The magnetization curve of the spin-1 Heisenberg diamond chain

Each cell n ∈ ℤ has spins aₙ, bₙ and cₙ of length 1 (ħ = 1), and

H = H₀ − h Sᶻ_total, with H₀ = Σₙ [aₙ·bₙ + aₙ·cₙ + bₙ·aₙ₊₁ + cₙ·aₙ₊₁ + 0.5 bₙ·cₙ].

Bound M, the ground state's Sᶻ per cell, for h ≥ 0.

Bounds on energies, M and h are rounded outwards (lower ones down, upper ones up). Widths come from the printed bounds.

Let e(h) be the ground-state energy per cell. At h = 2.5, the translates of

K = a₁·b₁ + a₁·c₁ + b₁·a₂ + c₁·a₂ + 0.5 b₁·c₁ − 1.25 aᶻ₁ − 1.25 aᶻ₂ − 2.5 bᶻ₁ − 2.5 cᶻ₁

add up to H. The lowest sectors of K begin at −7.038 for total Sᶻ = 0 (19 states), −7.0524 for 1 (16), −6.530 for 2 (10) and −5.220 for 3 (4). The lowest is a root of 32λ⁴ + 304λ³ + 222λ² − 2751λ − 2970. So e(2.5) ≥ −7.053.

Below, L ≤ e comes in the same way from clusters of up to seven spins, with optimized weights. These are separate certificates, which are not printed, and L(2.5) = −6.933 improves on the bound from K. A matrix-product state with ⟨H₀⟩ ≤ ε and magnetization m (both rounded safely) gives e ≤ U = ε − hm, rounded up. Reversing all spins shows that M ≥ 0 for h > 0. A ground state at h is a trial state at h′, so (h′ − h)M ≤ U(h) − L(h′), and the best h′ on each side gives the last column. A cluster certificate proves M = 3 for h > 6.001.

h | ε | m | U | L | proved M
0 | −4.3938 | 1 | −4.3938 | −4.493 | within ±1.02
0.5 | −4.3938 | 1 | −4.8938 | −4.949 | 0.80 to 1.02
1 | −4.3938 | 1 | −5.3938 | −5.432 | 0.90 to 1.03
1.5 | −4.3938 | 1 | −5.8938 | −5.924 | 0.944 to 1.040
2 | −4.3938 | 1 | −6.3938 | −6.423 | 0.96 to 1.08
2.5 | −4.3938 | 1 | −6.8938 | −6.933 | 0.97 to 1.26
3 | −3.7599 | 1.2235 | −7.4304 | −7.522 | 1.00 to 1.55
3.5 | −2.8973 | 1.4891 | −8.1091 | −8.204 | 1.17 to 1.78
4 | −1.91 | 1.7523 | −8.9192 | −8.996 | 1.43 to 2.04
4.5 | −0.8091 | 2.0117 | −9.8617 | −9.938 | 1.73 to 2.30
5 | 0.4704 | 2.2811 | −10.9351 | −11.009 | 1.99 to 2.51
5.5 | 1.8854 | 2.5505 | −12.1423 | −12.188 | 2.26 to 2.72
6 | 4.5 | 2.99999 | −13.49994 | −13.50001 | 2.62 to 3
6.5 | 4.5 | 3 | −15 | −15 | 3

The trial energy −4.3938 − h exceeds L(0) by at most 0.0992 and L(2.5) by at most 0.0392, so 1 − 0.0992/h ≤ M ≤ 1 + 0.0392/(2.5 − h) in between. For 0.625 ≤ h ≤ 1.875, this keeps M within 0.84 to 1.07, where 1 is 1/3 of saturation. The trial state at h = 0 has, averaged over n, ⟨aᶻₙ⟩ = −0.750, ⟨bᶻₙ⟩ = 0.875, ⟨cᶻₙ⟩ = 0.875, ⟨aₙ·bₙ⟩ = −1.224, ⟨aₙ·cₙ⟩ = −1.224, ⟨bₙ·aₙ₊₁⟩ = −1.224, ⟨cₙ·aₙ₊₁⟩ = −1.224 and ⟨bₙ·cₙ⟩ = 1.000.

At h = 1.5, the rows 0.5 and 2.5 give (−4.949 + 5.8938)/1 ≤ M ≤ (−5.8938 + 6.933)/1. That interval depends on the cluster (a run of sites in the order a₁, b₁, c₁, a₂, …) as follows.

best of up to three clusters of each length, by the sum of both L | L(0.5) | L(2.5) | M(1.5) | width, as a part of saturation | time
a₁…a₂ | −5.616 | −7.053 | 0.27 to 1.16 | 30% | 0.07 s
a₁…b₂ | −5.363 | −7.039 | 0.53 to 1.15 | 21% | 0.2 s
a₁…c₂ | −5.001 | −7.009 | 0.89 to 1.12 | 7.7% | 0.4 s
first table (up to 7 spins) | −4.949 | −6.933 | 0.944 to 1.040 | 3.2% | 0.6 s

The rounded table can't prove an exactly flat plateau, but it limits how wide one can be. A state of magnetization M has ⟨H₀⟩ ≥ L + hM for every row of the first table. To be a ground state it must lie at or below every trial energy, which is possible only between the fields listed here for chosen values of M.

M | ⟨H₀⟩ ≥ | lowest h | highest h
0 | −4.493 | 0 | (−4.3938 + 4.493)/1 ≤ 0.10
1 | −4.423 | 0 | (−3.7599 + 4.423)/(1.2235 − 1) ≤ 2.97
2 | −0.938 | (−0.938 + 1.91)/(2 − 1.7523) ≥ 3.92 | (0.4704 + 0.938)/(2.2811 − 2) ≤ 5.02